Two electrons in a prolate quantum dot

Two electrons in a trap with frequencies 3, 3 and 1 have the relative Hamiltonian H = p² + ¼[9(x² + y²) + z²] + λ/r on ℝ³, in oscillator units, with λ = 14. E₁ ≤ E₂ ≤ … are its singlet levels that are even in z, with angular momentum 0 about that axis.

Bounds, including ρ, are rounded outwards (lower ones down, upper ones up). Gaps come from the printed numbers.

At λ = 0, the levels (i + ½) + 3(j + 1), with i even and j = 0, 2, …, begin with 3.5 at (0, 0), 5.5 at (2, 0), 7.5 at (4, 0), 9.5 at (0, 2), 9.5 at (6, 0), 11.5 at (2, 2), 11.5 at (8, 0), 13.5 at (4, 2), 13.5 at (10, 0) and 15.5 at (0, 4). The tangent 14/r ≥ 21/3.05 − 7r²/3.05³ takes 0.98687 off each squared trap frequency, leaving modes 0.1146 and 2.8307. So E₁ ≥ 9.773 from 6.8852 + 0.5 × 0.1146 + 1 × 2.8307 and E₂ ≥ 10.002 from 6.8852 + 2.5 × 0.1146 + 1 × 2.8307.

Trial functions are rᵏ Y(l, m = 0) exp(−0.425r²), with θ the angle from the z axis and |l| ≤ k ≤ D. H sends rᵏ to [l(l + 1) − k(k + 1)]rᵏ⁻² + λrᵏ⁻¹ + (1.7k + 2.55)rᵏ + (1.5275 − 2 cos²θ)rᵏ⁺², and between l = 0, 2 and 4, cos²θ has diagonal 1/3, 11/21, 39/77 and couplings √(4/45) and √(16/245).

Levels rise with λ, and if Eₙ₊₁ ≥ ρ, a state with mean η < ρ and variance σ² proves Eₙ ≥ η − σ²/(ρ − η). So start from E₁₀ ≥ 15.5, and raise λ while the Ritz value of E₉ (D = 28) stays under that.
λ | Ritz values just below η | η − σ²/(ρ − η) | from here on
4.25 | 12.42, 13.09, 13.87, 14.94 | 15.4540 − 0.00058/(15.5 − 15.4540) | E₉ ≥ 15.441
5.5 | 11.85, 13.03, 13.56, 14.52 | 15.36413 − 0.00147/(15.441 − 15.36413) | E₈ ≥ 15.345
7 | 11.10, 12.51, 13.69, 14.12 | 15.2376 − 0.00023/(15.345 − 15.2376) | E₇ ≥ 15.235
9.5 | 10.67, 12.25, 13.65, 14.68 | 15.0810 − 0.00041/(15.235 − 15.0810) | E₆ ≥ 15.078
10.5 | 9.39, 11.05, 12.66, 14.10 | 15.0517 − (5.1×10⁻⁵)/(15.078 − 15.0517) | E₅ ≥ 15.049
12.5 | 10.10, 11.77, 13.42 | 14.9420 − 0.00019/(15.049 − 14.9420) | E₄ ≥ 14.94

At λ = 14, take ρ = 14.94. On the lowest three Ritz vectors, each negative eigenvalue μ of H − ρ against (H − ρ)² gives one of Lehmann's lower bounds ρ + 1/μ, from E₃ down. E₁'s gap is relative to its Coulomb shift 7.10.
D | functions | E₃ | E₂ | E₁ | σ² for E₁ | gap | time
4 | 9 | [11.25, 17.46] | ≤ 14.979 | ≤ 11.462 | 3.3 | – | 8 ms
6 | 16 | [11.80, 16.17] | [9.87, 13.52] | ≤ 10.895 | 1.7 | – | 10 ms
8 | 25 | [12.39, 15.19] | [10.55, 12.80] | ≤ 10.688 | 0.72 | – | 10 ms
12 | 49 | [12.59, 14.20] | [10.96, 12.34] | [10.515, 10.607] | 0.063 | 1.3% | 30 ms
16 | 81 | [13.59, 13.98] | [12.262, 12.288] | [10.60200, 10.60263] | 0.0024 | 0.0089% | 40 ms
24 | 169 | [13.9535, 13.9547] | [12.285065, 12.285087] | [10.60252003, 10.60252029] | 1.1×10⁻⁶ | 3.7×10⁻⁶% | 0.11 s
32 | 289 | [13.95458200, 13.95458271] | [12.285084554, 12.285084563] | [10.602520257, 10.602520258] | 2.3×10⁻¹⁰ | 1.4×10⁻⁸% | 0.24 s
Neither 5.5 nor 10.002 could have served as Temple's ρ for E₁. E₁'s trial state has weights 0.1676, 0.4586, 0.2617, 0.0863, 0.0208, 0.0041, 0.0007, 0.0001 in l = 0, 2, 4, 6, 8, 10, 12, 14, and under 0.0001 in each other l.